Raising a lower bound with T1 and T2 operators, a few at a time: 6 electrons in 6 orbitals of cyanoacetylene with its C2–C3 bond stretched to 2.20 Å

Cyanoacetylene (C₃HN, SMILES C#CC#N, with its heavy atoms numbered from the left), with its C2–C3 bond stretched from 1.37 to 2.20 Å. Bond lengths in Å: C1–C2 1.20; C3–N 1.15. We keep 6 electrons in 6 localized RHF/6-31G orbitals, and freeze the other 20. Filled in the mean field: 1 = σ(C2–C3), 2 = π(C3–N), 3 = π(C1–C2). Empty: 4 = σ*(C2–C3), 5 = π*(C1–C2), 6 = π*(C3–N).

Let a_p and b_p remove an up and a down electron from orbital p, and E_pq = a_p†a_q + b_p†b_q. Then H = Σ h_pq E_pq + ½ Σ (pq|rs) (E_pq E_rs − δ_qr E_ps) is defined by these rounded integrals, with h_pq = h_qp and (pq|rs) = (qp|rs) = (rs|pq). Any others are set to zero. That can drop small repulsion integrals, apart from their mean field, which we add to h. With that and the rounding, this H is only a model of the active space. Energies are in millihartree.
h11 = −2386, h22 = −1984, h33 = −1860, h44 = −2136, h55 = −1528, h66 = −1658, h14 = 23, h23 = −21, h25 = −5, h26 = −188, h35 = 227, h36 = −3, h56 = 8
(11|11) = 524, (11|22) = 326, (11|33) = 305, (11|44) = 531, (11|55) = 320, (11|66) = 359, (22|22) = 524, (22|33) = 157, (22|44) = 324, (22|55) = 160, (22|66) = 529, (33|33) = 481, (33|44) = 348, (33|55) = 488, (33|66) = 167, (44|44) = 578, (44|55) = 367, (44|66) = 358, (55|55) = 516, (55|66) = 170, (66|66) = 556
(12|12) = 17, (13|13) = 13, (14|14) = 173, (15|15) = 20, (16|16) = 30, (24|24) = 13, (26|26) = 162, (34|34) = 16, (35|35) = 144, (45|45) = 25, (46|46) = 23
(11|14) = −22, (11|23) = 7, (11|26) = 95, (11|35) = −89, (11|36) = 2, (11|56) = 6, (22|14) = −100, (22|25) = 13, (22|26) = −37, (22|35) = −29, (22|36) = 12, (22|56) = 2, (33|14) = 99, (33|25) = −8, (33|26) = 28, (33|35) = −5, (33|36) = −15, (33|56) = 5, (44|14) = 18, (44|23) = 6, (44|26) = 90, (44|35) = −110, (44|56) = 9, (55|14) = 109, (55|25) = −9, (55|26) = 29, (55|35) = 2, (55|36) = −15, (55|56) = 5, (66|14) = −116, (66|25) = 13, (66|26) = −24, (66|35) = −33, (66|36) = 12, (66|56) = 2
(12|13) = 4, (12|15) = −4, (12|16) = 22, (12|24) = −14, (12|34) = 2, (12|45) = −4, (12|46) = −19, (13|15) = −15, (13|16) = 5, (13|24) = −2, (13|34) = 14, (13|45) = −17, (13|46) = −4, (14|25) = −7, (14|26) = −42, (14|35) = −43, (14|36) = −9, (15|16) = −4, (15|34) = −16, (15|45) = 21, (15|46) = 3, (16|24) = −18, (16|45) = −3, (16|46) = −25, (23|26) = 5, (23|35) = −4, (24|46) = 16, (26|35) = −10, (26|56) = 5, (34|45) = −19, (35|56) = −6, (45|46) = 3

E₀ is the lowest energy of this finite-basis H for 6 electrons with total spin 0. ⟨H⟩ is linear in the moments γ_pq = ⟨E_pq⟩ and Γ(pq|rs) = ⟨E_pq E_rs⟩ − δ_qr γ_ps, the spin-free one- and two-electron reduced density matrices (RDMs). As H is real, we can take the state to be real, with γ_pq = γ_qp and Γ(pq|rs) = Γ(rs|pq) = Γ(qp|sr). Minimizing ⟨H⟩ over all values of the moments that meet a chosen set of necessary conditions is a semidefinite program, and gives a lower bound (the variational 2-RDM method, or bootstrap).

Our operators are the excitations E_pq, the triplet excitations M_pq = √6 b_p†a_q, the singlet pairs S_pq = b_q a_p + b_p a_q, the triplet pairs T_pq = √6 a_q a_p, the hole pairs S† and T†, and c_p = √2 a_p and c†. The square roots only clear fractions. Averaging a state over all directions of its spin leaves γ and Γ unchanged, so we always do so, for trial states too. Then γ and Γ determine the averages of our operators' products, through ⟨a_p†a_q⟩ = γ_pq/2, ⟨a_p†b_r†b_s a_q⟩ = [2Γ(pq|rs) + Γ(ps|rq)]/6 and ⟨a_p†a_r†a_s a_q⟩ = [Γ(pq|rs) − Γ(ps|rq)]/6, and the same with a and b exchanged.

The N-representability conditions that we impose are:
- Sum rules, two for the number of electrons and one for the total spin: Σ γ_pp = 6, Σ_r Γ(pq|rr) = 5γ_pq and Σ_r Γ(pr|rq) = −γ_pq.
- The square O†O has ⟨O†O⟩ ≥ 0 for every real combination O of the operators in a chosen basis, so that their moment matrix ⟨A†B⟩ is positive semidefinite. It has a block for each type of operator, and the constant 1 counts as type E. Complete blocks give the P (S, T), Q (S†, T†) and G (E, M) conditions.

For a cubic operator O, the three-body terms cancel in the anticommutator {O†, O} = O†O + OO†, which we take as its square. So ⟨{O†, O}⟩ ≥ 0 is one more condition on the same moments (Erdahl). Cubic operators in the basis get blocks of their own, with entries ⟨{A†, B}⟩. The blocks Ec and Ma hold the products E_pq c_r (spin 1/2) and M_pq a_r (spin 3/2), and if complete they give the T2 condition. Sc and Ta hold S_pq c_r (spin 1/2) and T_pq a_r (spin 3/2), and give T1. Not all are independent, as S_pq c_r + S_qr c_p + S_rp c_q = 0.

This H is small enough to diagonalize, so we do that first. To make a trial state, we take the main kets of the exact lowest state, and optimize and round their amplitudes. This trial state, which we don't normalize, gives an upper bound. In its kets, pq creates the singlet pair a_p†b_q† + a_q†b_p†, and pp creates a_p†b_p†.
ψ = 500|11 22 33⟩ − 113|22 33 44⟩ − 94|11 33 66⟩ − 91|11 22 55⟩ − 24|12 33 46⟩ + 23|33 44 66⟩ − 22|13 22 45⟩ + 22|22 44 55⟩ + 17|11 55 66⟩ + 10|14 22 33⟩ − 7|22 33 66⟩ − 6|11 22 44⟩ − 5|22 33 55⟩ + 4|11 26 33⟩ + 4|11 26 35⟩ − 4|11 33 44⟩ + 4|12 46 55⟩ + 4|13 45 66⟩ − 4|44 55 66⟩ + 3|11 22 56⟩ + 3|11 33 56⟩ + 3|14 22 36⟩ − 3|14 33 66⟩ − 3|22 35 44⟩ + 2|11 22 35⟩ + 2|11 23 56⟩ + 2|14 25 33⟩ − 2|14 26 33⟩ + 2|22 33 56⟩ − |11 23 55⟩ − |11 23 66⟩ + |12 36 45⟩ − |13 25 46⟩ − |14 22 55⟩ + |22 55 66⟩ − |26 33 44⟩
Its energy is U ≈ −7946.547, and its correlation energy, counted from its first ket, is 108. The orbitals hold 1.89, 1.92, 1.93, 0.11, 0.07 and 0.08 electrons. By the gap we mean U minus the lower bound, and by a gain or loss a rise or fall of the lower bound. We also use E₀ to judge our progress and decide when to stop.

We start with every linear and quadratic operator in the basis. The bound is then −7955.61.

At each step we look for single operators or small groups that would rule out the current minimizer, and shortlist them, mainly by cheap estimates that use ψ. We try each candidate by solving again, and keep the one that raises the bound most per operator. Those that we show or work through are picked afterwards: the winner, and a sample that favours large gains and violations. Choices are made before rounding, and ties or very near ties are broken arbitrarily. Gains, losses and computed bounds follow from the rounded gaps, so a very small gain or loss shows as zero. Moments, matrix entries, weights and other diagnostics are each rounded from unrounded values, so they can disagree in the last digits, or show as zero when small. Numbers are computed in floating point unless they are called proved. Proved bounds are rounded outwards, and the windows between them come from the printed numbers, as do percentages. By the minimizer we mean the optimal moments, taken near their analytic centre if they aren't unique.

If a square averages to −v at the minimizer, forcing it up to zero should raise the bound by about kv²/2, where k is its stiffness. A new operator often gains more than that, since it allows other squares too. One extra solve gives the stiffness of every square: 1/k = gᵀ(∇²Φ)⁻¹g, where g is the gradient of that average with respect to the independent moments, and Φ = −μ Σ log det is the interior-point solver's barrier, summed over the blocks and scalar inequalities, at the central path's point with μ = gap/200.

Step 1. The gap is 9.06. We try 30 candidates, and show 12.
(a) The minimizer has Γ(66|66) = 0.081 (0.069 in ψ) and Γ(12|64) = 0.087 (0.068 in ψ; coefficient −38 in ⟨H⟩, counting every term with this moment). For A = M62a6 and B = M41a6,
⟨{A†, A}⟩ = 3γ66 − Γ(22|66) − 2Γ(26|62) − 3Γ(66|66) = 0.008
⟨{A†, B}⟩ = −2Γ(12|64) − Γ(14|62) = −0.141, ⟨{B†, B}⟩ = 3γ44 − 2Γ(11|44) + Γ(11|66) − Γ(14|41) − Γ(16|61) − 2Γ(44|66) − Γ(46|64) = 0.48
So O = A + 0.3B has ⟨{O†, O}⟩ = −0.033, against 0.0043 in ψ.
Adding M41a6 and M62a6 would give the enlarged matrix the lowest eigenvalue −0.031, whose eigenvector's square has stiffness 2600, which suggests a gain of 1.2. They gain 1.07, though neither helps alone.
(b) The minimizer has γ44 = 0.129 (0.113 in ψ) and γ55 = 0.079 (0.072 in ψ). For A = T34a5,
⟨{A†, A}⟩ = 6 − 3γ33 − 3γ44 − 3γ55 + Γ(33|44) + Γ(33|55) − Γ(34|43) − Γ(35|53) + Γ(44|55) − Γ(45|54) = −0.007
So O = A has ⟨{O†, O}⟩ = −0.0070, against 0.00061 in ψ.
Adding T34a5 would give eigenvalue −0.0074 and stiffness 960, so we expect 0.03. It gains 0.03.
(c) The minimizer has Γ(66|66) = 0.081 (0.069 in ψ) and Γ(44|66) = 0.039 (0.016 in ψ). For A = M64a6,
⟨{A†, A}⟩ = 3γ66 − Γ(44|66) − 2Γ(46|64) − 3Γ(66|66) = −0.0060
So O = A has ⟨{O†, O}⟩ = −0.0060, against 0.0020 in ψ.
Adding M64a6 would give eigenvalue −0.0060 and stiffness 2500, so we expect 0.05. It gains 0.08.
Gains from other candidates: E65c3 → 0.04; M11a4, M21a6 and M31a5 → 1.57; M21a4 → 0.04; M54a5 → 0.13; S12c6, S16c2 and S22c4 → 1.21; S12c6 and S22c4 → 0.81; T12a6 → 0.03; T14a5 → 0.00; T23a6 → 0.00.
We keep M41a6 and M62a6.

The dual solution is a certificate: it writes ⟨H⟩ as the bound plus nonnegative terms, such as weighted squares. A term's slack is its value in ψ, so the slacks add up to the gap and show where the bound, or ψ, falls short. In a tight certificate, an operator's square can therefore have a large weight only if the operator nearly annihilates ψ. A certificate's split into squares isn't unique, so squares that we quote in different places can come from different splits.

Step 2. The gap is 7.99. We try 31 candidates, and show 11.
Slack in each block or other part of the certificate, leaving out any that rounds to zero: E 4.6, M 1.1, S 0.6, S† 0.5, T 0.4, T† 0.7, Ma 0.1.
(a) The minimizer has Γ(22|55) = 0.107 (0.138 in ψ) and γ55 = 0.078 (0.072 in ψ). For A = T23a5,
⟨{A†, A}⟩ = 6 − 3γ22 − 3γ33 − 3γ55 + Γ(22|33) + Γ(22|55) − Γ(23|32) − Γ(25|52) + Γ(33|55) − Γ(35|53) = −0.009
So O = A has ⟨{O†, O}⟩ = −0.0090, against 0.011 in ψ.
Adding T23a5 would give eigenvalue −0.0091 and stiffness 450, so we expect 0.02. It gains 0.03.
(b) The minimizer has γ44 = 0.127 (0.113 in ψ). For A = S44c1,
⟨{A†, A}⟩ = 8 − 4γ11 − 8γ44 + 4Γ(11|44) + 4Γ(44|44) = −0.018
So O = A has ⟨{O†, O}⟩ = −0.018, against 0.0038 in ψ.
Adding S44c1 would give eigenvalue −0.018 and stiffness 520, so we expect 0.08. It gains 0.12.
(c) The minimizer has Γ(36|63) = −0.047 (−0.074 in ψ; coefficient 0 in ⟨H⟩) and Γ(66|66) = 0.076 (0.069 in ψ). For A = M62a6, B = M32a3 and C = M41a6,
⟨{A†, A}⟩ = 3γ66 − Γ(22|66) − 2Γ(26|62) − 3Γ(66|66) = 0.029
⟨{A†, B}⟩ = −Γ(33|66) − 2Γ(36|63) = −0.030, ⟨{B†, B}⟩ = 3γ33 − Γ(22|33) − 2Γ(23|32) − 3Γ(33|33) = 0.043
⟨{A†, C}⟩ = −2Γ(12|64) − Γ(14|62) = −0.120, ⟨{B†, C}⟩ = 0, ⟨{C†, C}⟩ = 3γ44 − 2Γ(11|44) + Γ(11|66) − Γ(14|41) − Γ(16|61) − 2Γ(44|66) − Γ(46|64) = 0.49
So O = A + 0.5B + 0.2C has ⟨{O†, O}⟩ = −0.019, against 0.0068 in ψ.
Adding M32a3 would give eigenvalue −0.015 and stiffness 2800, so we expect 0.32. It gains 0.40.
Gains from other candidates: E21c4, E64c1 and E64c4 → 0.50; M11a4, M21a6 and M31a5 → 1.12; M21a4 → 0.11; M41a5 and M53a5 → 0.65; M52a5 → 0.06; M55a6 → 0.08; M63a6 → 0.03; S33c5 → 0.13.
We keep M32a3, which takes two electrons from π(C3–N) and π(C1–C2) and puts one into π(C1–C2).

Step 3. The gap is 7.59. We try 32 candidates, and show 6.
Terms with most slack, taking at most one from each block: the square of E45 − 0.85 E13 + 0.55 E15 + 0.34 E46 + … with weight 26 has 1.3; the square of T14† − 0.4 T26† − 0.19 T35† + 0.05 T23† + … with weight 24 has 0.5; the square of T35 − 0.22 T14 + 0.06 T36 − 0.03 T26 + … with weight 35 has 0.38.
The off-diagonal moments that lower the minimizer's energy most, relative to ψ, are Γ(14|14) = −0.443 (−0.425 in ψ; coefficient 173 in ⟨H⟩), Γ(35|35) = −0.369 (−0.350 in ψ; coefficient 144 in ⟨H⟩) and Γ(26|26) = −0.371 (−0.361 in ψ; coefficient 162 in ⟨H⟩).
Gains from some candidates: M11a4, M21a6 and M31a5 → 0.84; M41a5, M43a4 and M53a5 → 0.62; S44c1 → 0.12; S44c1 and S66c1 → 0.22; T14a6 → 0.07; T23a5 → 0.07.
A larger group can help where its members can't. So when progress is slow, we may also add many of a block's operators at once, and repeatedly drop those that the certificate needs least. Of the groups along the way that are small enough for one step (never over 14) and keep over 15% of the gain that the pruning starts with, we take the one that gains most per operator. Blocks that are hardly violated or lack fewer than four operators are left out. A dash means that the operators added gain too little to be worth pruning, or that pruning left no such group. In blocks Ec, Ma and Sc the pruning starts from only 64 of the missing operators.
block | lowest eigenvalue if complete | missing operators | gain from all | group left by pruning | its gain | per operator
Ec | −0.069 | 216 | 7.10 | E11c4, E31c5, E33c4, E41c1, E54c5 | 0.32 | 0.064
Ma | −0.066 | 87 | 5.04 | M11a4, M12a6, M13a5, M21a6, M31a5, M42a6 | 1.92 | 0.32
Sc | −0.067 | 90 | 5.31 | S12c6, S22c4, S44c1, S46c2, S66c1 | 0.97 | 0.19
Ta | −0.021 | 20 | 0.42 | – | – | –
We keep M11a4, M12a6, M13a5, M21a6, M31a5 and M42a6.

Step 4. The gap is 5.67. We try 32 candidates, and show 10.
(a) The minimizer has γ44 = 0.132 (0.113 in ψ). For A = S44c1 and B = S25c1,
⟨{A†, A}⟩ = 8 − 4γ11 − 8γ44 + 4Γ(11|44) + 4Γ(44|44) = −0.003
⟨{A†, B}⟩ = 4Γ(24|54) = 0.050, ⟨{B†, B}⟩ = 4 − 2γ11 − 2γ22 − 2γ55 + Γ(11|22) + Γ(11|55) + 2Γ(22|55) + 2Γ(25|52) = 0.09
So O = A − 0.4B has ⟨{O†, O}⟩ = −0.029, against 0.026 in ψ.
Adding S25c1 and S44c1 would give eigenvalue −0.025 and stiffness 140, so we expect 0.04. They gain 0.08, and separately they gain 0.00 and 0.00.
(b) The minimizer has γ11 = 1.879 (1.887 in ψ) and Γ(16|16) = −0.08 (−0.03 in ψ; coefficient 30 in ⟨H⟩). For A = M12a6 and B = M61a2,
⟨{A†, A}⟩ = 3γ11 − 2Γ(11|22) − 2Γ(11|66) − Γ(12|21) − Γ(16|61) + Γ(22|66) − Γ(26|62) = 0.0056
⟨{A†, B}⟩ = 3Γ(16|16) = −0.236, ⟨{B†, B}⟩ = 3γ66 + Γ(11|22) − 2Γ(11|66) − Γ(12|21) − Γ(16|61) − 2Γ(22|66) − Γ(26|62) = 5.45
So O = A + 0.04B has ⟨{O†, O}⟩ = −0.0046, against 0.0046 in ψ.
Adding M61a2 would give eigenvalue −0.0065 and stiffness 3200, so we expect 0.07. It gains 0.20.
(c) The minimizer has γ11 = 1.879 (1.887 in ψ) and Γ(12|21) = −1.797 (−1.807 in ψ; coefficient 17 in ⟨H⟩). For A = M11a4, B = M21a2, C = M21a6 and D = M31a5,
⟨{A†, A}⟩ = 3γ11 − 3Γ(11|11) − Γ(11|44) − 2Γ(14|41) = 0.058
⟨{A†, B}⟩ = −2Γ(12|24) − Γ(14|22) = 0.0102, ⟨{B†, B}⟩ = 3γ22 − Γ(11|22) − 2Γ(12|21) − 3Γ(22|22) = 0.000
⟨{A†, C}⟩ = −2Γ(12|64) − Γ(14|62) = −0.121, ⟨{B†, C}⟩ = Γ(11|26) − Γ(12|61) − 3Γ(22|26) = −0.004, ⟨{C†, C}⟩ = 3γ22 − 2Γ(11|22) + Γ(11|66) − Γ(12|21) − Γ(16|61) − 2Γ(22|66) − Γ(26|62) = 0.50
⟨{A†, D}⟩ = −2Γ(13|54) − Γ(14|53) = −0.123, ⟨{B†, D}⟩ = −Γ(22|35) − 2Γ(23|52) = 0.007, ⟨{C†, D}⟩ = −2Γ(23|56) − Γ(26|53) = 0.03, ⟨{D†, D}⟩ = 3γ33 − 2Γ(11|33) + Γ(11|55) − Γ(13|31) − Γ(15|51) − 2Γ(33|55) − Γ(35|53) = 0.47
So O = A − B + 0.2C + 0.2D has ⟨{O†, O}⟩ = −0.020, against 0.0033 in ψ.
Adding M21a2 would give eigenvalue −0.012 and stiffness 690, so we expect 0.05. It gains 0.07.
Gains from other candidates: M11a6 → 0.05; M12a3 → 0.07; M41a5 and M53a5 → 0.14; M44a6 → 0.07; M51a3 → 0.08; M62a4 → 0.17; S33c5 → 0.14.
We keep M61a2, which takes two electrons from σ(C2–C3) and π(C3–N) and puts one into π*(C3–N).

Step 5. The gap is 5.47. We try 30 candidates, and show 9.
Off the diagonal, the energy is lowered most by Γ(14|35) = 0.112 (0.082 in ψ; coefficient −86 in ⟨H⟩), Γ(35|44) = 0.014 (0.005 in ψ; coefficient −220 in ⟨H⟩), Γ(14|26) = 0.096 (0.075 in ψ; coefficient −84 in ⟨H⟩) and Γ(14|41) = −0.017 (−0.008 in ψ; coefficient 173 in ⟨H⟩).
The minimizer has Γ(22|44) = 0.234 (0.209 in ψ) and Γ(44|66) = 0.028 (0.016 in ψ). For A = M42a6 and B = M54a6,
⟨{A†, A}⟩ = 3γ44 − 2Γ(22|44) + Γ(22|66) − Γ(24|42) − Γ(26|62) − 2Γ(44|66) − Γ(46|64) = 0.000
⟨{A†, B}⟩ = −3Γ(24|54) = −0.033, ⟨{B†, B}⟩ = 3γ55 − 2Γ(44|55) + Γ(44|66) − Γ(45|54) − Γ(46|64) − 2Γ(55|66) − Γ(56|65) = 0.11
So O = A + 0.3B has ⟨{O†, O}⟩ = −0.010, against 0.019 in ψ.
Adding M54a6 would give eigenvalue −0.011 and stiffness 550, so we expect 0.03. It gains 0.14.
Other candidates:
add | lowest eigenvector of the enlarged matrix | eigenvalue −v | eigenvector's square in ψ | k | kv²/2 | gain
M12a5 | 0.6 M13a5 − 0.6 M12a6 + 0.5 M42a6 + 0.2 M12a5 + … | −0.0047 | 0.0074 | 1400 | 0.02 | 0.03
M21a2 | 0.7 M21a2 − 0.6 M11a4 + 0.2 M42a6 − 0.2 M31a5 + … | −0.014 | 0.0026 | 670 | 0.07 | 0.08
M22a4 | 0.7 M22a4 − 0.7 M42a6 − 0.2 M12a6 − 0.1 M21a6 + … | −0.012 | 0.0025 | 830 | 0.06 | 0.11
M31a4 | 0.8 M31a4 − 0.5 M62a6 + 0.2 M32a3 − 0.2 M41a6 | −0.0095 | 0.014 | 390 | 0.02 | 0.02
M41a5, M44a5, M53a5 | 0.9 M53a5 + 0.3 M44a5 + 0.2 M41a5 − 0.08 M32a3 + … | −0.020 | 0.0037 | 1300 | 0.26 | 0.28
M43a6 | 0.8 M42a6 − 0.5 M13a5 + 0.2 M12a6 − 0.2 M43a6 + … | −0.0040 | 0.0065 | 1900 | 0.02 | 0.05
S33c5 | S33c5 | −0.022 | 0.0025 | 1100 | 0.27 | 0.18
M62a4 | 0.9 M42a6 − 0.4 M11a4 + 0.1 M12a6 + 0.1 M62a4 + … | −0.0055 | 0.0025 | 3200 | 0.05 | 0.18
We keep S33c5, which takes three electrons from π(C1–C2) and π*(C1–C2).

Step 6. The gap is 5.29. We try 31 candidates, and show 13.
Terms with most slack: the square of E14 − 0.96 E66 − 0.9 E22 + 3.14 + … with weight 181 has 0.8; the square of M11a4 − 0.32 M42a6 + 0.3 M13a5 + 0.26 M31a5 + … with weight 62 has 0.38; the square of M26 − 0.63 M14 + 0.58 M35 − 0.4 M66 + … with weight 20 has 0.28.
(a) The minimizer has Γ(33|36) = 0.029 (0.000 in ψ; coefficient −30 in ⟨H⟩) and Γ(33|33) = 1.904 (1.921 in ψ). For A = S33c5 and B = S36c5,
⟨{A†, A}⟩ = 8 − 8γ33 − 4γ55 + 4Γ(33|33) + 4Γ(33|55) = 0
⟨{A†, B}⟩ = −4γ36 + 4Γ(33|36) + 2Γ(36|55) = 0.032, ⟨{B†, B}⟩ = 4 − 2γ33 − 2γ55 − 2γ66 + Γ(33|55) + 2Γ(33|66) + 2Γ(36|63) + Γ(55|66) = 0.023
So O = A − 0.7B has ⟨{O†, O}⟩ = −0.034, against 0.0070 in ψ.
Adding S36c5 would give eigenvalue −0.023 and stiffness 280, so we expect 0.07. It gains 0.08.
(b) The minimizer has Γ(22|44) = 0.231 (0.209 in ψ) and Γ(44|66) = 0.029 (0.016 in ψ). For A = M42a6 and B = M41a4,
⟨{A†, A}⟩ = 3γ44 − 2Γ(22|44) + Γ(22|66) − Γ(24|42) − Γ(26|62) − 2Γ(44|66) − Γ(46|64) = 0
⟨{A†, B}⟩ = Γ(12|46) − Γ(16|42) = 0.013, ⟨{B†, B}⟩ = 3γ44 − Γ(11|44) − 2Γ(14|41) − 3Γ(44|44) = 0.06
So O = A − 0.2B has ⟨{O†, O}⟩ = −0.0028, against 0.0017 in ψ.
Adding M41a4 would give eigenvalue −0.0033 and stiffness 6100, so we expect 0.03. It gains 0.13.
(c) The minimizer has Γ(22|44) = 0.231 (0.209 in ψ) and Γ(44|66) = 0.029 (0.016 in ψ). For A = M42a6 and B = M62a4,
⟨{A†, A}⟩ = 3γ44 − 2Γ(22|44) + Γ(22|66) − Γ(24|42) − Γ(26|62) − 2Γ(44|66) − Γ(46|64) = 0
⟨{A†, B}⟩ = −3Γ(46|46) = −0.050, ⟨{B†, B}⟩ = 3γ66 + Γ(22|44) − 2Γ(22|66) − Γ(24|42) − Γ(26|62) − 2Γ(44|66) − Γ(46|64) = 0.53
So O = A + 0.1B has ⟨{O†, O}⟩ = −0.0047, against 0.0020 in ψ.
Adding M62a4 would give eigenvalue −0.0053 and stiffness 3200, so we expect 0.04. It gains 0.16.
Gains from other candidates: M12a3 → 0.09; M32a4 → 0.06; M41a5, M44a5 and M53a5 → 0.17; M42a5 and M54a5 → 0.14; M45a6 → 0.06; M54a6 → 0.15; M55a6 → 0.06; S11c5 → 0.07; S35c6 → 0.04; S56c3 → 0.07.
We keep M62a4, which takes two electrons from π(C3–N) and σ*(C2–C3) and puts one into π*(C3–N).

Step 7. The gap is 5.13. We try 48 candidates, and show 10.
(a) The minimizer has Γ(33|36) = 0.030 (0.000 in ψ; coefficient −30 in ⟨H⟩) and Γ(33|33) = 1.904 (1.921 in ψ). For A = S33c5 and B = S36c5,
⟨{A†, A}⟩ = 8 − 8γ33 − 4γ55 + 4Γ(33|33) + 4Γ(33|55) = 0
⟨{A†, B}⟩ = −4γ36 + 4Γ(33|36) + 2Γ(36|55) = 0.032, ⟨{B†, B}⟩ = 4 − 2γ33 − 2γ55 − 2γ66 + Γ(33|55) + 2Γ(33|66) + 2Γ(36|63) + Γ(55|66) = 0.02
So O = A − 0.7B has ⟨{O†, O}⟩ = −0.035, against 0.0070 in ψ.
Adding S36c5 would give eigenvalue −0.023 and stiffness 280, so we expect 0.07. It gains 0.09.
(b) The minimizer has Γ(12|21) = −1.793 (−1.807 in ψ; coefficient 17 in ⟨H⟩) and γ22 = 1.915 (1.923 in ψ). For A = M11a4, B = M21a2, C = M21a6 and D = M31a5,
⟨{A†, A}⟩ = 3γ11 − 3Γ(11|11) − Γ(11|44) − 2Γ(14|41) = 0.057
⟨{A†, B}⟩ = −2Γ(12|24) − Γ(14|22) = 0.0136, ⟨{B†, B}⟩ = 3γ22 − Γ(11|22) − 2Γ(12|21) − 3Γ(22|22) = 0.003
⟨{A†, C}⟩ = −2Γ(12|64) − Γ(14|62) = −0.123, ⟨{B†, C}⟩ = Γ(11|26) − Γ(12|61) − 3Γ(22|26) = −0.006, ⟨{C†, C}⟩ = 3γ22 − 2Γ(11|22) + Γ(11|66) − Γ(12|21) − Γ(16|61) − 2Γ(22|66) − Γ(26|62) = 0.50
⟨{A†, D}⟩ = −2Γ(13|54) − Γ(14|53) = −0.118, ⟨{B†, D}⟩ = −Γ(22|35) − 2Γ(23|52) = 0.009, ⟨{C†, D}⟩ = −2Γ(23|56) − Γ(26|53) = 0.04, ⟨{D†, D}⟩ = 3γ33 − 2Γ(11|33) + Γ(11|55) − Γ(13|31) − Γ(15|51) − 2Γ(33|55) − Γ(35|53) = 0.48
So O = A − B + 0.2C + 0.2D has ⟨{O†, O}⟩ = −0.022, against 0.0033 in ψ.
Adding M21a2 would give eigenvalue −0.012 and stiffness 630, so we expect 0.05. It gains 0.07.
(c) The minimizer has Γ(22|44) = 0.230 (0.209 in ψ) and Γ(24|54) = 0.013 (0.000 in ψ; coefficient 0 in ⟨H⟩). For A = M42a6 and B = M54a6,
⟨{A†, A}⟩ = 3γ44 − 2Γ(22|44) + Γ(22|66) − Γ(24|42) − Γ(26|62) − 2Γ(44|66) − Γ(46|64) = 0.002
⟨{A†, B}⟩ = −3Γ(24|54) = −0.040, ⟨{B†, B}⟩ = 3γ55 − 2Γ(44|55) + Γ(44|66) − Γ(45|54) − Γ(46|64) − 2Γ(55|66) − Γ(56|65) = 0.10
So O = A + 0.4B has ⟨{O†, O}⟩ = −0.014, against 0.032 in ψ.
Adding M54a6 would give eigenvalue −0.015 and stiffness 370, so we expect 0.04. It gains 0.15.
Gains from other candidates: M22a4 → 0.09; M41a5, M44a5 and M53a5 → 0.16; M41a5 and M53a5 → 0.06; M51a3 → 0.08; S11c5 → 0.08; S35c6 → 0.04; T14a5 and T23a5 → 0.04.
We keep M54a6, which takes two electrons from σ*(C2–C3) and π*(C3–N) and puts one into π*(C1–C2). The new certificate has M54a6 in the square of M11a4 + 0.61 M12a6 + 0.48 M13a5 + 0.11 M54a6 + …, with weight 36, and its cross terms with M54a6 supply 8.0 of the coefficient 12 of Γ(11|56) in ⟨H⟩.

Step 8. The gap is 4.98. We try 48 candidates, and show 7.
add | eigenvector | −v | in ψ | k | kv²/2 | gain
M42a3 | 0.7 M12a6 − 0.5 M42a6 − 0.5 M13a5 + 0.03 M42a3 + … | −0.0040 | 0.0046 | 3600 | 0.03 | 0.10
M21a2 | 0.7 M11a4 − 0.6 M21a2 + 0.2 M12a6 + 0.2 M31a5 + … | −0.014 | 0.0027 | 710 | 0.07 | 0.10
M22a3 | 0.9 M62a6 + 0.3 M22a3 + 0.2 M32a3 + 0.2 M41a6 | −0.0037 | 0.0045 | 3200 | 0.02 | 0.05
M41a5, M44a5, M53a5 | 0.9 M53a5 + 0.4 M44a5 + 0.2 M41a5 − 0.03 M32a3 + … | −0.011 | 0.0046 | 1300 | 0.08 | 0.10
M45a6 | 0.7 M12a6 − 0.7 M13a5 + 0.1 M42a6 − 0.1 M45a6 + … | −0.0035 | 0.0038 | 7500 | 0.05 | 0.09
S11c5 | S33c5 − 0.1 S11c5 | −0.0078 | 0.0031 | 2400 | 0.07 | 0.09
S36c5 | 0.8 S33c5 − 0.6 S36c5 | −0.018 | 0.0046 | 290 | 0.05 | 0.06
We keep M42a3, which takes two electrons from π(C3–N) and π(C1–C2) and puts one into σ*(C2–C3). The new certificate has M42a3 in the square of M13a5 − 0.94 M12a6 + 0.21 M42a6 − 0.023 M42a3 + …, with weight 24, and its cross terms with M42a3 supply −2.2 of the coefficient −14 of Γ(14|25) in ⟨H⟩.

Step 9. The gap is 4.88. We try 48 candidates, and show 9.
(a) The minimizer has Γ(33|36) = 0.021 (0.000 in ψ; coefficient −30 in ⟨H⟩) and Γ(33|33) = 1.903 (1.921 in ψ). For A = S33c5 and B = S36c5,
⟨{A†, A}⟩ = 8 − 8γ33 − 4γ55 + 4Γ(33|33) + 4Γ(33|55) = 0
⟨{A†, B}⟩ = −4γ36 + 4Γ(33|36) + 2Γ(36|55) = 0.028, ⟨{B†, B}⟩ = 4 − 2γ33 − 2γ55 − 2γ66 + Γ(33|55) + 2Γ(33|66) + 2Γ(36|63) + Γ(55|66) = 0.022
So O = A − 0.7B has ⟨{O†, O}⟩ = −0.028, against 0.0070 in ψ.
Adding S36c5 would give eigenvalue −0.019 and stiffness 280, so we expect 0.05. It gains 0.06.
(b) The minimizer has Γ(33|36) = 0.021 (0.000 in ψ; coefficient −30 in ⟨H⟩) and γ33 = 1.916 (1.928 in ψ). For A = M32a6, B = M44a6, C = M32a3 and D = M42a4,
⟨{A†, A}⟩ = 3γ33 − 2Γ(22|33) + Γ(22|66) − Γ(23|32) − Γ(26|62) − 2Γ(33|66) − Γ(36|63) = 0.016
⟨{A†, B}⟩ = −Γ(23|44) − 2Γ(24|43) = 0.024, ⟨{B†, B}⟩ = 3γ44 − 3Γ(44|44) − Γ(44|66) − 2Γ(46|64) = 0.027
⟨{A†, C}⟩ = Γ(22|36) − Γ(23|62) − 3Γ(33|36) = −0.021, ⟨{B†, C}⟩ = 0, ⟨{C†, C}⟩ = 3γ33 − Γ(22|33) − 2Γ(23|32) − 3Γ(33|33) = 0.031
⟨{A†, D}⟩ = −2Γ(34|46) − Γ(36|44) = 0.015, ⟨{B†, D}⟩ = 2Γ(24|46) + Γ(26|44) = −0.003, ⟨{C†, D}⟩ = −Γ(33|44) − 2Γ(34|43) = −0.004, ⟨{D†, D}⟩ = 3γ44 − Γ(22|44) − 2Γ(24|42) − 3Γ(44|44) = 0.05
So O = A − 0.6B + 0.5C − 0.2D has ⟨{O†, O}⟩ = −0.020, against 0.028 in ψ.
Adding M32a6, M42a4 and M44a6 would give eigenvalue −0.019 and stiffness 250, so we expect 0.05. They gain 0.07, and separately they gain 0.01, 0.00 and 0.04.
(c) The minimizer has Γ(22|44) = 0.230 (0.209 in ψ) and Γ(44|66) = 0.026 (0.016 in ψ). For A = M64a6 and B = M42a6,
⟨{A†, A}⟩ = 3γ66 − Γ(44|66) − 2Γ(46|64) − 3Γ(66|66) = 0.001
⟨{A†, B}⟩ = −3Γ(24|64) = 0.013, ⟨{B†, B}⟩ = 3γ44 − 2Γ(22|44) + Γ(22|66) − Γ(24|42) − Γ(26|62) − 2Γ(44|66) − Γ(46|64) = 0.004
So O = A − 0.9B has ⟨{O†, O}⟩ = −0.019, against 0.0028 in ψ.
Adding M64a6 would give eigenvalue −0.013 and stiffness 800, so we expect 0.07. It gains 0.05.
Gains from other candidates: M31a4 and M51a4 → 0.03; M32a6, M33a6 and M44a6 → 0.08; M45a6 → 0.08; M61a6 → 0.08; S11c5 → 0.09; S24c1, S34c1 and S45c1 → 0.11.
We keep S11c5, which takes three electrons from σ(C2–C3) and π*(C1–C2). The new certificate has S11c5 in the square of S33c5 − 0.09 S11c5, with weight 15.

Step 10. The gap is 4.79. We try 48 candidates, and show 4.
Slack by part: E 2.35, M 0.56, S 0.50, S† 0.50, T 0.24, Ma 0.62, Sc 0.02.
Gains from some candidates: M21a2 → 0.09; M61a6 → 0.07; S36c5 → 0.05; S55c3 → 0.07.
We again add many operators at once and prune them. In blocks Ec, Ma and Sc the pruning starts from only 64 of the missing operators.
block | lowest eigenvalue if complete | missing operators | gain from all | group left by pruning | its gain | per operator
Ec | −0.058 | 216 | 4.30 | – | – | –
Ma | −0.053 | 77 | 2.41 | M11a5, M13a4, M21a4, M31a4, M33a5, M41a5, M43a4, M51a3, M53a5, M61a4, M63a5 | 0.53 | 0.048
Sc | −0.061 | 88 | 2.52 | S11c4, S12c6, S15c3, S16c2, S22c4, S22c6, S23c5, S25c3, S33c4, S35c1, S36c2, S44c1, S55c1, S55c3 | 0.31 | 0.022
Ta | −0.019 | 20 | 0.19 | – | – | –
We keep M21a2, which takes two electrons from σ(C2–C3) and π(C3–N) and puts one into π(C3–N).

Step 11. The gap is 4.70. We try 48 candidates, and show 10.
add | eigenvector | −v | in ψ | k | kv²/2 | gain
M12a5 | 0.8 M13a5 − 0.4 M12a6 + 0.4 M42a6 + 0.2 M12a5 + … | −0.0043 | 0.0071 | 1300 | 0.01 | 0.03
M32a6, M42a4, M44a6 | 0.6 M32a6 − 0.6 M44a6 + 0.4 M62a6 − 0.3 M42a4 + … | −0.019 | 0.013 | 300 | 0.05 | 0.08
M44a6 | 0.9 M62a6 − 0.4 M44a6 + 0.2 M41a6 + 0.09 M32a3 | −0.0059 | 0.0046 | 1800 | 0.03 | 0.06
S55c3 | 0.9 S33c5 − 0.5 S55c3 − 0.08 S11c5 | −0.0044 | 0.0020 | 5500 | 0.05 | 0.07
M61a6 | 0.9 M61a6 − 0.4 M11a4 − 0.2 M62a4 − 0.1 M21a2 + … | −0.0087 | 0.0050 | 960 | 0.04 | 0.07
M63a4 | 0.9 M13a5 − 0.5 M11a4 + 0.1 M42a6 + 0.07 M63a4 + … | −0.0017 | 0.0031 | 8900 | 0.01 | 0.03
M64a6 | 0.8 M64a6 − 0.6 M42a6 − 0.3 M11a4 − 0.1 M12a6 + … | −0.012 | 0.0019 | 720 | 0.05 | 0.03
S23c5 | 0.8 S33c5 − 0.6 S23c5 − 0.07 S11c5 | −0.0074 | 0.0042 | 250 | 0.01 | 0.01
S36c5 | 0.8 S33c5 − 0.6 S36c5 − 0.07 S11c5 | −0.018 | 0.0039 | 250 | 0.04 | 0.04
T12a6 | T12a6 | −0.0050 | 0.00061 | 1000 | 0.01 | 0.01
We keep S55c3, which takes three electrons from π(C1–C2) and π*(C1–C2). Since S55c3 takes an electron from the nearly empty π*(C1–C2), and its adjoint puts an electron into the nearly full π(C1–C2), both nearly annihilate ψ, and its square averages to only 0.0023 there. The new certificate has S55c3 in the square of S33c5 − 0.54 S55c3 − 0.08 S11c5, with weight 22, and its cross terms with S55c3 supply −7.7 of the coefficient −30 of Γ(13|15) in ⟨H⟩.

Step 12. The gap is 4.63. We try 48 candidates, and show 9.
(a) The minimizer has Γ(66|66) = 0.073 (0.069 in ψ) and Γ(11|66) = 0.142 (0.137 in ψ). For A = M61a6 and B = M62a4,
⟨{A†, A}⟩ = 3γ66 − Γ(11|66) − 2Γ(16|61) − 3Γ(66|66) = 0.0204
⟨{A†, B}⟩ = Γ(12|64) − Γ(14|62) = 0.114, ⟨{B†, B}⟩ = 3γ66 + Γ(22|44) − 2Γ(22|66) − Γ(24|42) − Γ(26|62) − 2Γ(44|66) − Γ(46|64) = 0.53
So O = A − 0.2B has ⟨{O†, O}⟩ = −0.0040, against 0.0038 in ψ.
Adding M61a6 would give eigenvalue −0.0095 and stiffness 1000, so we expect 0.05. It gains 0.09.
(b) The minimizer has Γ(33|36) = 0.020 (0.000 in ψ; coefficient −30 in ⟨H⟩) and γ55 = 0.076 (0.072 in ψ). For A = S33c5, B = S55c3 and C = S35c6,
⟨{A†, A}⟩ = 8 − 8γ33 − 4γ55 + 4Γ(33|33) + 4Γ(33|55) = 0.007
⟨{A†, B}⟩ = 4γ35 − 4Γ(33|35) − 4Γ(35|55) = 0.0047, ⟨{B†, B}⟩ = 8 − 4γ33 − 8γ55 + 4Γ(33|55) + 4Γ(55|55) = 0.009
⟨{A†, C}⟩ = 2γ36 − 2Γ(33|36) + 2Γ(35|56) = −0.009, ⟨{B†, C}⟩ = 2γ56 + 2Γ(35|63) − 2Γ(55|56) = 0.010, ⟨{C†, C}⟩ = 4 − 2γ33 − 2γ55 − 2γ66 + 2Γ(33|55) + Γ(33|66) + 2Γ(35|53) + Γ(55|66) = 0.018
So O = A − 0.9B + 0.8C has ⟨{O†, O}⟩ = −0.011, against 0.0073 in ψ.
Adding S35c6 would give eigenvalue −0.0069 and stiffness 1200, so we expect 0.03. It gains 0.05.
Gains from other candidates: E24c1, E34c1 and E51c4 → 0.03; M44a6 → 0.07; M45a6 → 0.05; S23c5 → 0.03; S36c5 → 0.06; S56c3 → 0.04; S66c5 → 0.03.
We keep M61a6, which takes two electrons from σ(C2–C3) and π*(C3–N) and puts one into π*(C3–N).

In tables, O combines the new operators, and perhaps some already in the basis, so that its square has a negative average at the minimizer.

Step 13, showing only what we keep:
step | gap | add | O | ⟨{O†, O}⟩ | in ψ | gain
13 | 4.54 | M12a3 | M13a5 − 0.1 M12a3 + 0.1 M31a5 | −0.0027 | 0.0049 | 0.06

Step 14. The gap is 4.48. We try 48 candidates, and show 7.
Gains from some candidates: E65c3 → 0.01; M22a4 → 0.07; M23a5, M44a5 and M63a5 → 0.06; M44a6 → 0.05; M64a6 → 0.04; S23c5 → 0.02; S24c1, S34c1 and S45c1 → 0.06.
We again add many operators at once and prune them. In blocks Ec, Ma and Sc the pruning starts from only 64 of the missing operators.
block | lowest eigenvalue if complete | missing operators | gain from all | group left by pruning | its gain | per operator
Ec | −0.057 | 216 | 3.99 | E11c2, E11c3, E12c1, E13c1, E14c5, E15c4, E22c3, E23c2, E35c5, E45c1, E46c1, E55c3 | 0.15 | 0.013
Ma | −0.050 | 74 | 2.20 | M33a4, M41a4, M51a5, M53a4 | 0.32 | 0.080
Sc | −0.052 | 87 | 2.34 | – | – | –
Ta | −0.014 | 20 | 0.16 | T12a4, T12a6, T13a4, T13a5, T14a6, T23a4, T23a5, T23a6, T25a6, T45a6 | 0.09 | 0.009
We keep M33a4, M41a4, M51a5 and M53a4.

Steps 15 and 16, showing only what we keep:
step | gap | add | O | ⟨{O†, O}⟩ | in ψ | gain
15 | 4.16 | M64a6 | M64a6 − 0.9 M42a6 | −0.017 | 0.0028 | 0.08
16 | 4.08 | M43a5 | M33a4 + 0.9 M43a5 − 0.2 M31a5 + 0.1 M53a4 | −0.010 | 0.0037 | 0.08

At steps 4 and 15 we also tried adding many operators at once and pruning them, but got no better small group. With 25 operators added, the bound is −7950.55 and the gap is 4.00. We stop here to keep the program small.

To judge what completing one block would gain, we can add up kv²/2 over the negative eigenvectors that it would have at the last minimizer:
block | lowest eigenvalue | Σ kv²/2 | gain
Ec | −0.052 | 5.9 | 3.51
Ma | −0.033 | 1.3 | 1.72
Sc | −0.043 | 1.5 | 1.89
Ta | −0.019 | 0.23 | 0.17
Completing every cubic block would leave a gap of 0.492.

Call an orbital full if it holds over 1.5 electrons in ψ, empty if under 0.5, and otherwise half-full. This is what the bound loses when a whole class of operators is taken out of the basis, leaving aside the constant and any linear operators:
block | takes electrons from | puts them into | operators | loss
Ma | empty, full | full | 6 | 2.06
Ma | full, full | full | 3 | 0.20
Ma | empty, full | empty | 9 | 1.54
Ma | full, full | empty | 2 | 0.25
Ma | empty, empty | empty | 2 | 0.26
Sc | empty, full, full | – | 2 | 0.38
Sc | empty, empty, full | – | 1 | 0.11

A cheaper search takes the candidate with the highest score per operator at each step, without trying the others. Let −v be the lowest eigenvalue that the candidate's block would have at the minimizer, and s the average in ψ of that eigenvector's square. To offset the factors √6, we divide the violations in blocks Ma and Ta by 1.5 before comparing them. From the same start, each score picks up to 13 operators, and stops sooner if it finds no candidate that fits. These are its picks, and the gap after each:
By the violation v: S16c4, S44c2 and S46c1 → 8.22; S44c1 → 8.14; S56c3 → 7.73; S33c5 → 7.60; S66c2 → 7.40; S36c1 → 7.34; S56c2 → 7.29; S26c1 → 7.21; S16c2 → 7.12; S24c1 and S34c1 → 6.98.
By the relative violation v/(v + s): T12a6 → 9.03; M54a5 → 8.90; M64a6 → 8.84; M42a6 → 8.77; M13a5 → 8.72; M61a6 → 8.70; M62a4 → 8.51; M31a3 → 8.19; S33c5 → 8.12; M21a2 → 7.89; S44c1 → 7.74; S35c4 → 7.62; M12a6 → 7.57.
By their product v²/(v + s): S12c6, S16c2 and S22c4 → 7.85; S13c5, S15c3 and S33c4 → 7.15; S11c4 → 6.60; S34c5 → 6.13; S44c1 → 5.90; S33c5 → 5.82; S25c3 → 5.71; S36c5 → 5.65; S25c1 → 5.59.
By the estimate kv²/2, capped at gap × v/(v + s): M11a4, M21a6 and M31a5 → 7.49; M13a5 → 6.92; M43a5 → 6.41; M12a6 → 6.11; M64a6 → 5.91; S33c5 → 5.84; M41a6 and M62a6 → 5.61; S36c5 → 5.50; M42a6 → 5.38; M21a2 → 5.26.
The search above, which also added many operators at once and pruned them, left 4.98 after 13 operators.

The sum-of-squares certificate for the conditions that we chose, rounded to rational numbers and verified in exact arithmetic, proves E₀ ≥ −7950.55. These are some of its main squares:
weight | operator | slack
245 | E66 + 0.97 E22 − 0.47 E14 − 2.85 + … | 0.48
213 | E26 + 0.35 E11 + 0.33 E44 − 0.66 + … | 0.31
164 | E35 − 0.27 E44 − 0.24 E14 + 0.43 + … | 0.31
66 | M11a4 + 0.3 M12a6 − 0.28 M21a2 + 0.21 M31a5 + … | 0.31
46 | M42a6 + 0.78 M12a6 + 0.38 M51a5 − 0.34 M41a4 + … | 0.17
17 | M13a5 − 0.92 M61a6 − 0.64 M43a5 − 0.38 M33a4 + … | 0.11
The sum E22 + E66 counts the electrons in π(C3–N) and π*(C3–N) together, and that number fluctuates much less than its parts: its variance is 0.0013 in ψ, against 0.14 for E66 alone.
The sum E11 + E44 counts the electrons in σ(C2–C3) and σ*(C2–C3) together, and that number fluctuates much less than its parts: its variance is 0.0019 in ψ, against 0.20 for E11 alone.
Since M13a5 takes an electron from the nearly empty π*(C1–C2), and its adjoint puts an electron into the nearly full π(C1–C2), both nearly annihilate ψ, and its square averages to only 0.0020 there.

With the trial state, we have proved −7950.55 ≤ E₀ ≤ −7946.54, a window of 4.01, or 3.7% of ψ's correlation energy. Our earlier diagonalization gave E₀ ≈ −7946.73, so the lower bound is off by 3.82 and the upper by 0.19.